Frustrating spins 1 on a 7-site fragment of the face-centred cubic lattice

All 7 sites have spin s = 1. H = Σ J Sᵢ·Sⱼ over 10 bonds:
J = 1 on 1–2, 1–5, 2–7, 3–7, 4–7, 6–7
J = x on 2–3, 2–4, 2–6, 4–6
As x rises from 0, bound the first point x* at which the ground state's total spin changes.

Bounds are rounded outwards (lower ones down, upper ones up), and the intercepts and slopes of the states' lines are rounded up. Percentages come from the printed bounds.

Write H = A + xB. For x ≤ 0, Lieb–Mattis applies to the sublattices {1,7} and {2…6}, of spins 2×1 = 2 and 5×1 = 5, so S = 3. Let E be the lowest energy with S = 3, and F that of the other 7 sectors. Certified diagonalization (<0.1 s) gives, at x = 0:
S | multiplets | energy ≥ | slope ⟨B⟩ ≤
0 | 36 | −5.511 | −2.091
1 | 91 | −6.493 | −0.394
2 | 105 | −7.325 | 2.522
3 | 84 | −7.847 | 3.669
4 | 49 | −5.965 | 3.742
5 | 21 | −3.151 | 3.942
6 | 6 | 0.903 | 3.968
The one sector left out has energy ≥ 5.999.

Split B into solvable pieces, with S(…) summing spins:
  0.5 S(2,4,6)² ≥ 0
  S₂·S₃ ≥ −1×(1 + 1) = −2
Subtract the squares' s(s+1) terms, 1.5×2 = 3. So B ≥ −2 − 3 = −5. By Weyl, F ≥ −7.325 − 5x while E's state at x = 0 gives E ≤ −7.846 + 3.669x, so x* ≥ 0.521/8.669 ≥ 0.0600.

E and F are concave, so they lie above their chords and below their states' lines ⟨A⟩ + x⟨B⟩. The spin holds while one of E's lines is under F's chords, and has changed once one of F's lines is under E's chords. A coarse scan first finds the spin changed at x = 0.5, so start there.
x = 0.5: E ≥ −6.257 with line −7.348 + 2.184x, and F ≥ −7.319 (S = 1) with line −6.156 − 2.323x.
  −7.846 + 3.669x minus F's chord is −0.521 at 0 and 1.3075 at 0.5, so x* ≥ 0.5×0.521/1.8285 ≥ 0.14.
  −6.156 − 2.323x minus E's chord is 1.691 at 0 and −1.0605 at 0.5, so x* ≤ 0.5×1.691/2.7515 ≤ 0.31.
x = 0.2: E ≥ −7.136 with line −7.817 + 3.409x, and F ≥ −6.965 (S = 2) with line −7.161 + 0.982x.
  [0, 0.2] is safe: at worst, at 0.2, −7.135 < −6.965.
  −7.817 + 3.409x minus F's chord is −0.1702 at 0.2 and 1.2065 at 0.5, so x* ≥ 0.2 + 0.3×0.1702/1.3767 ≥ 0.237.
  −7.161 + 0.982x minus E's chord is 0.1714 at 0.2 and −0.413 at 0.5, so x* ≤ 0.2 + 0.3×0.1714/0.5844 ≤ 0.288.
x = 0.3: E ≥ −6.806 with line −7.755 + 3.167x, and F ≥ −6.908 (S = 2) with line −6.965 + 0.194x.
  −7.755 + 3.167x minus F's chord is −0.1566 at 0.2 and 0.1031 at 0.3, so x* ≥ 0.2 + 0.1×0.1566/0.2597 ≥ 0.2603.
  −6.965 + 0.194x minus E's chord is 0.2098 at 0.2 and −0.1008 at 0.3, so x* ≤ 0.2 + 0.1×0.2098/0.3106 ≤ 0.2676.
x = 0.265: E ≥ −6.9186 with line −7.7834 + 3.2638x, and F ≥ −6.9186 (S = 2) with line −7.0385 + 0.4529x.
  −7.7834 + 3.2638x minus F's chord is −0.16564 at 0.2 and 0.000107 at 0.265, so x* ≥ 0.2 + 0.065×0.16564/0.165747 ≥ 0.2649.
  −7.0385 + 0.4529x minus E's chord is 0.0001185 at 0.265 and −0.09663 at 0.3, so x* ≤ 0.265 + 0.035×0.0001185/0.0967485 ≤ 0.2651.

So 0.2649 ≤ x* ≤ 0.2651. The width is 0.076% of the lower end, and Weyl's bound reached 23% of that end. To first order in x, S = 1 would cross at (−6.493 + 7.847)/(3.669 + 0.394) ≈ 0.333. Classical spins start to cant near 0.250. Further diagonalization finds a ground state with S = 2 at x = 0.266; S = 1 at x = 0.5; S = 0 at x = 1, 1.5, 2, 3, 5 and 10.